Anticommuting sets for the Ising model in a tilted field on an open chain of four sites

Each site has a spin ½ with Pauli matrices X, Y, Z, and a string is a product of these. Enclose the lowest eigenvalue E₀ of
  (a) H = 2Z₁Z₂ + 2Z₂Z₃ + 2Z₃Z₄ − 4X₁ − 4X₂ − 4X₃ − 4X₄ − Z₁ − Z₂ − Z₃ − Z₄
  (b) H = −2Z₁Z₂ − 2Z₂Z₃ − 2Z₃Z₄ − 2X₁ − 2X₂ − 2X₃ − 2X₄ − Z₁ − Z₂ − Z₃ − Z₄

Bounds are rounded outwards (lower ones down, upper ones up). Percentages come from the rounded numbers as printed.

(a) Giving each term its own lowest eigenvalue, E₀ ≥ −26. These terms anticommute:
  Z₁Z₂ with X₁, X₂
  Z₂Z₃ with X₂, X₃
  Z₃Z₄ with X₃, X₄
  X₁ with Z₁
  X₂ with Z₂
  X₃ with Z₃
  X₄ with Z₄
A sum Σ aP of mutually anticommuting strings squares to Σ a², so it is at least −√(Σ a²). Splitting the terms into such groups,
  −4X₁ − Z₁ ≥ −√(16 + 1) = −√17
  −4X₂ + 2Z₁Z₂ ≥ −√(16 + 4) = −2√5
  −4X₃ + 2Z₂Z₃ ≥ −√(16 + 4) = −2√5
  −4X₄ + 2Z₃Z₄ ≥ −√(16 + 4) = −2√5
  −Z₂ − Z₃ − Z₄ ≥ −3 (term by term)
and E₀ ≥ −3 − 6√5 − √17 ≥ −20.5396.

Putting a = ⟨P⟩ gives Σ⟨P⟩² ≤ 1 on any such set. These inequalities can be added with weights, even where the sets overlap. The weighted sets
  2 × {X₁, Z₁}
  2 × {X₂, Z₂}
  3 × {Z₁Z₂, X₁}
  1 × {Z₁Z₂, X₂}
  2 × {X₃, Z₃}
  2 × {Z₂Z₃, X₂}
  2 × {Z₂Z₃, X₃}
  2 × {X₄, Z₄}
  1 × {Z₃Z₄, X₃}
  3 × {Z₃Z₄, X₄}
add up to 4⟨Z₁Z₂⟩² + 4⟨Z₂Z₃⟩² + 4⟨Z₃Z₄⟩² + 5⟨X₁⟩² + 5⟨X₂⟩² + 5⟨X₃⟩² + 5⟨X₄⟩² + 2⟨Z₁⟩² + 2⟨Z₂⟩² + 2⟨Z₃⟩² + 2⟨Z₄⟩² ≤ 20. By Cauchy–Schwarz, with each squared coupling divided by its coefficient in that sum,
  ⟨H⟩² ≤ 20·(4/4 + 4/4 + 4/4 + 16/5 + 16/5 + 16/5 + 16/5 + 1/2 + 1/2 + 1/2 + 1/2) = 356,
so E₀ ≥ −2√89 ≥ −18.8680.

For an upper bound, take these blocks side by side (unnormalized, with Z = 1 on ↑):
  3|↑↑⟩ + 3|↑↓⟩ + 3|↓↑⟩ + 2|↓↓⟩ on sites 1 and 2, with ⟨X₁⟩ = ⟨X₂⟩ = 30/31, ⟨Z₁⟩ = ⟨Z₂⟩ = 5/31, ⟨Z₁Z₂⟩ = −5/31
  3|↑↑⟩ + 3|↑↓⟩ + 3|↓↑⟩ + 2|↓↓⟩ on sites 3 and 4, with ⟨X₃⟩ = ⟨X₄⟩ = 30/31, ⟨Z₃⟩ = ⟨Z₄⟩ = 5/31, ⟨Z₃Z₄⟩ = −5/31
A term's mean is the product of its parts' means in the blocks. This gives ⟨H⟩ = 2·(−5/31) + 2·(5/31)·(5/31) + 2·(−5/31) − 4·(30/31) − 4·(30/31) − 4·(30/31) − 4·(30/31) − 5/31 − 5/31 − 5/31 − 5/31 ≤ −16.7221.

Hence −18.8680 ≤ E₀ ≤ −16.7221, a gap of 13% of the trial energy's depth below the spectrum's mean (at 0). Numerically (uncertified) E₀ ≈ −17.0129, so the lower bound has 86% of the slack. In the numerical ground state the sets have Σ⟨P⟩² ≈ 0.94, 0.89, 0.96, 0.93, 0.89, 0.94, 0.94, 0.94, 0.93, 0.96. Equality in the bound would need, among other things, ⟨Z₁Z₂⟩ ≈ −0.53, ⟨Z₃Z₄⟩ ≈ −0.53 and ⟨Z₂Z₃⟩ ≈ −0.53, where that state has −0.22, −0.22 and −0.24.

(b) Term by term, E₀ ≥ −18. Grouping the terms,
  −2X₁ − Z₁ ≥ −√(4 + 1) = −√5
  −2X₂ − 2Z₁Z₂ ≥ −√(4 + 4) = −2√2
  −2X₃ − 2Z₂Z₃ ≥ −√(4 + 4) = −2√2
  −2X₄ − 2Z₃Z₄ ≥ −√(4 + 4) = −2√2
  −Z₂ − Z₃ − Z₄ ≥ −3 (term by term)
and E₀ ≥ −3 − 6√2 − √5 ≥ −13.7214.

The weighted sets
  2 × {X₁, Z₁}
  2 × {X₂, Z₂}
  3 × {Z₁Z₂, X₁}
  1 × {Z₁Z₂, X₂}
  2 × {X₃, Z₃}
  2 × {Z₂Z₃, X₂}
  2 × {Z₂Z₃, X₃}
  2 × {X₄, Z₄}
  1 × {Z₃Z₄, X₃}
  3 × {Z₃Z₄, X₄}
add up to 4⟨Z₁Z₂⟩² + 4⟨Z₂Z₃⟩² + 4⟨Z₃Z₄⟩² + 5⟨X₁⟩² + 5⟨X₂⟩² + 5⟨X₃⟩² + 5⟨X₄⟩² + 2⟨Z₁⟩² + 2⟨Z₂⟩² + 2⟨Z₃⟩² + 2⟨Z₄⟩² ≤ 20. By Cauchy–Schwarz,
  ⟨H⟩² ≤ 20·(4/4 + 4/4 + 4/4 + 4/5 + 4/5 + 4/5 + 4/5 + 1/2 + 1/2 + 1/2 + 1/2) = 164,
so E₀ ≥ −2√41 ≥ −12.8063.

For an upper bound, take these blocks side by side:
  3|↑⟩ + |↓⟩ on site 1, with ⟨X₁⟩ = 3/5, ⟨Z₁⟩ = 4/5
  5|↑⟩ + |↓⟩ on site 2, with ⟨X₂⟩ = 5/13, ⟨Z₂⟩ = 12/13
  5|↑⟩ + |↓⟩ on site 3, with ⟨X₃⟩ = 5/13, ⟨Z₃⟩ = 12/13
  3|↑⟩ + |↓⟩ on site 4, with ⟨X₄⟩ = 3/5, ⟨Z₄⟩ = 4/5
This gives ⟨H⟩ = −2·(4/5)·(12/13) − 2·(12/13)·(12/13) − 2·(12/13)·(4/5) − 2·(3/5) − 2·(5/13) − 2·(5/13) − 2·(3/5) − 4/5 − 12/13 − 12/13 − 4/5 ≤ −12.0426.

Hence −12.8063 ≤ E₀ ≤ −12.0426, a gap of 6.3% of the trial energy's depth below the spectrum's mean (at 0). Numerically E₀ ≈ −12.1095, so the lower bound has 91% of the slack. In the ground state the sets have Σ⟨P⟩² ≈ 0.99, 0.98, 0.91, 0.75, 0.98, 0.85, 0.85, 0.99, 0.75, 0.91. Equality in the bound would need, among other things, ⟨X₂⟩ ≈ 0.62, ⟨X₃⟩ ≈ 0.62 and ⟨Z₁Z₂⟩ ≈ 0.78, where that state has 0.44, 0.44 and 0.74.